Lowest energy at 4 flux quanta per cell in an oblique lattice with plane group p1

A spinless charge in the infinite plane has H = (−i∇ − A)² + V, with

V = −0.05 C₁ + 0.05 C₂ − 0.05 C₃
C₁ = cos x
C₂ = sin y
C₃ = cos(x − y)

The coordinates are the phases bᵢ·r of the cell's reciprocal basis, so ∇² = ∂x² + 0.5∂x∂y + 2∂y², with energies in units of ħ²b₁²/2m. Reciprocal vectors G = (h, j) have integer entries, and |G|² = h² + 0.5hj + 2j². Lengths are in units of 1/b₁. The field B = curl A is uniform, and B times the cell's area is 2π × 4. Bound the bottom E₀ of the spectrum.

Bounds are rounded outwards (lower ones down, upper ones up) unless marked ≈, and the factors exp(−X/2) and √(1 − exp(−X)) below are rounded up. Percentages come from the printed numbers.

The cell's area is 4π²/√1.9375, so B ≈ 0.88613722, and without V the Landau levels are (2n + 1)B. Term by term V ≥ −(0.05×1 + 0.05×1 + 0.05×1) = −0.15, and subdividing the cell proves V ≥ v = −0.13. Hence E₀ ≥ B + v ≥ 0.7561. By the diamagnetic inequality, E₀ is also at least its value with no field, which plane waves put above −0.0024. To mix the two, let K = (−i∇ − A)² ≥ B and write H = 0.9K + (0.1K + V). The bracket is at least the bottom of −0.1∇² + V, which plane waves put above −0.0228. So E₀ ≥ 0.9B − 0.0228 ≥ 0.7747, better than either.

Let P project on the lowest Landau level. It turns a wave exp(iG·r) into exp(−X/2) times a unitary, with X = |G|²/2B. These are the waves of V and V²:

wave | G² | sum of coefficients' sizes ≤ | X | exp(−X/2) ≤
C₁ | 1 | 1 | 0.5642 | 0.755
C₂ | 2 | 1 | 1.128 | 0.569
C₃ | 2.5 | 1 | 1.411 | 0.494
C₄ = sin x | 1 | 1 | 0.564 | 0.755
C₅ = cos y | 2 | 1 | 1.13 | 0.569
C₆ = sin(x − y) | 2.5 | 1 | 1.411 | 0.494
C₇ = sin(x + y) | 3.5 | 1 | 1.975 | 0.373
C₈ = cos 2x | 4 | 1 | 2.26 | 0.324
C₉ = cos(2x − y) | 5 | 1 | 2.8212 | 0.244
C₁₀ = sin(x − 2y) | 8 | 1 | 4.51 | 0.105
C₁₁ = cos 2y | 8 | 1 | 4.51 | 0.105
C₁₂ = cos(2x − 2y) | 10 | 1 | 5.64 | 0.060

So ‖PVP‖ ≤ 0.05×0.755 + 0.05×0.569 + 0.05×0.494 = 0.0909. Each wave leaks out of the level with amplitude √(1 − exp(−X)), so the squared coupling to higher levels is at most (0.05×0.657 + 0.05×0.823 + 0.05×0.87)² ≤ 0.0139. It's also at most ‖PV²P‖, and
V² = 0.00375 − 0.0025 C₄ + 0.0025 C₅ + 0.0025 C₆ − 0.0025 C₇ + 0.00125 C₈ + 0.0025 C₉ + 0.0025 C₁₀ − 0.00125 C₁₁ + 0.00125 C₁₂
makes that at most 0.00375 + 0.0025×0.755 + 0.0025×0.569 + 0.0025×0.494 + 0.0025×0.373 + 0.00125×0.324 + 0.0025×0.244 + 0.0025×0.105 + 0.00125×0.105 + 0.00125×0.06 ≤ 0.0108. The two blocks of H are at least B − 0.0909 ≥ 0.79523 and 3B + v ≥ 2.52841. The 2×2 matrix with that diagonal and squared coupling 0.0108 gives E₀ ≥ 0.7890, the best so far. From above, the level's Gaussian state damps each wave by exp(−X). Centred at (11/6, 5/3)π, where C₁ ≈ 0.866, C₂ ≈ −0.866 and C₃ ≈ 0.866, it gives E₀ ≤ 0.8370.

The unitaries for (1, 0) and (0, 1) commute up to exp(±2πi × 1/4), so they reduce to 4×4 clock and shift matrices, times phases exp(iθ₁) and exp(iθ₂). Now let P keep N levels. At each θ, Ritz's method gives an upper bound. Any E < (2N + 1)B + v is a lower one if no eigenvalue falls below it on subtracting [PV²P − (PVP)²]/[(2N + 1)B + v − E] (Schur). The best state's energy is stationary in θ, so a grid of half-spacing δ misses it by at most ½Σ|V(G)|(|h| + |j|)²δ² ≈ 0.150δ², an allowance that the lower bounds include.

N | (2N + 1)B + v | E₀ ≥ | E₀ ≤ | width/(B − E₀) | allowance for θ | time
1 | 2.53 | 0.8312 | 0.8329 | 3.1% | 3.2×10⁻⁵ | 0.3 s
2 | 4.30 | 0.83166 | 0.83198 | 0.59% | 3.5×10⁻⁶ | 0.4 s
4 | 7.85 | 0.831713 | 0.831733 | 0.037% | 3.5×10⁻⁶ | 0.5 s
8 | 14.93 | 0.8317140 | 0.8317176 | 0.0066% | 3.5×10⁻⁶ | 0.8 s

So 0.8317140 ≤ E₀ ≤ 0.8317176, and the lattice lowers the energy by between 0.0544196 and 0.0544233. The lowest level's upper bound alone finds 98% of the proved 0.0544196. At other fields:

flux quanta | B | E₀ | B − E₀
0 | 0 | [−0.0024, −0.0023] | [0.0023, 0.0024]
2 | 0.44307 | [0.4087, 0.4089] | [0.0341, 0.0344]
4 | 0.88613722 | [0.8317140, 0.8317176] | [0.0544196, 0.0544233]
8 | 1.77227 | [1.6909, 1.6911] | [0.0811, 0.0814]